Sums of squares for a spin-½ chain with XYY, YYX, X and Z terms

Each site n ∈ ℤ has a spin ½, with Pauli matrices Xₙ, Yₙ, Zₙ, and

H = Σₙ [−XₙYₙ₊₁Yₙ₊₂ − YₙYₙ₊₁Xₙ₊₂ + 0.5 Xₙ − 0.75 Zₙ].

Bound the ground-state energy per site, e, by writing H as a constant plus squares.

Bounds are rounded outwards (lower ones down, upper ones up), but values after ≈ are rounded to the nearest. Gaps come from the printed numbers.

Term by term, e ≥ −3.25. Anticommuting terms do better, with a term shared among its translates where that helps: (−0.5X₁Y₂Y₃ − 0.5X₂Y₃Y₄ + 0.5X₃ − 0.75Z₃)² = 1.3125 and (−(1/3)Y₁Y₂X₃ − (1/3)Y₂Y₃X₄ − (1/3)Y₃Y₄X₅)² = 1/3, so e ≥ −√1.3125 − √(1/3) ≥ −1.723.

A square A†A has a nonnegative mean, and a Pauli string's lies in [−1, 1]. Write ≃ for equality once summed over translates.
A = 8 + 3X₃ − 4Z₃ − 3Y₁Y₂X₃ − 4Y₂Y₃X₄ − 4Y₃Y₄X₅ has A†A = 130 + 48X₃ − 64Z₃ − 18Y₁Y₂ − 48Y₁Y₂X₃ − 64Y₂Y₃X₄ − 64Y₃Y₄X₅ ≃ 130 + 48X₁ − 64Z₁ − 18Y₁Y₂ − 176Y₁Y₂X₃.
B = 9 + 3X₃ − 4Z₃ + 2Y₂Y₃ − 3X₁Y₂Y₃ − 4X₂Y₃Y₄ − 3X₃Y₄Y₅ has B†B = 144 − 12X₁ + 54X₃ − 72Z₃ + 36Y₂Y₃ − 18Y₄Y₅ − 54X₁Y₂Y₃ − 72X₂Y₃Y₄ − 54X₃Y₄Y₅ ≃ 144 + 42X₁ − 72Z₁ + 18Y₁Y₂ − 180X₁Y₂Y₃.
The summand of H is then ≃ (1/180) A†A + (1/180) B†B − 137/90 + (1/180) Z₁ − (1/45) Y₁Y₂X₃, so e ≥ −137/90 − 1/180 − 1/45 = −31/20 ≈ −1.5500.

Matrix-product states of bond dimension χ give e ≤ −1.360 (χ = 2), −1.451 (χ = 4) and −1.453 (χ = 8 to 32). From its unrounded means, the best has ⟨A†A⟩ = 6.5 and ⟨B†B⟩ = 7.0. With their weights these contribute 0.036 + 0.039 = 0.075 to its excess of about 0.097 over −31/20, and the leftover strings the rest. The best product state found has −1.187, which puts the correlation energy at about 0.266. Gaps to −1.453 below are fractions of that.

A semidefinite program finds the best squares built from all strings, of limited length, in a window of sites, with leftover terms of H bounded by their size:

most factors | most sites spanned | window | strings | e ≥ | gap | time
1 | 1 | 4 | 13 | −2.902 | 545% | 0.01 s
1 | 1 | 12 | 37 | −2.902 | 545% | 0.02 s
2 | 2 | 4 | 40 | −1.654 | 76% | 0.02 s
2 | 2 | 10 | 112 | −1.609 | 59% | 0.3 s
2 | 3 | 6 | 100 | −1.521 | 26% | 0.2 s
3 | 3 | 4 | 112 | −1.634 | 68% | 0.1 s
3 | 3 | 6 | 208 | −1.484 | 12% | 2 s
2 | 3 | 10 | 184 | −1.502 | 18% | 2 s

So −1.484 ≤ e ≤ −1.453. The lower bound comes from the row (3, 3, 6), by a separate certificate that is not printed. The row (2, 3, 6) falls from −1.521 to −1.579 when the squares may not use Yₙ anywhere, −1.541 without XₙYₙ₊₁, −1.541 without YₙXₙ₊₁, −1.531 without ZₙXₙ₊₁, −1.531 without XₙZₙ₊₁, −1.526 without ZₙYₙ₊₁, −1.526 without YₙZₙ₊₁ and −1.526 without YₙYₙ₊₁. Other strings, which it uses no more than these, were not tested.

uncertified mean | best row's optimum | trial state
XₙYₙ₊₁Yₙ₊₂ | 0.452 | 0.412
YₙYₙ₊₁Xₙ₊₂ | 0.452 | 0.412
Xₙ | −0.411 | −0.484
Zₙ | 0.499 | 0.515
YₙYₙ₊₁ | −0.254 | −0.297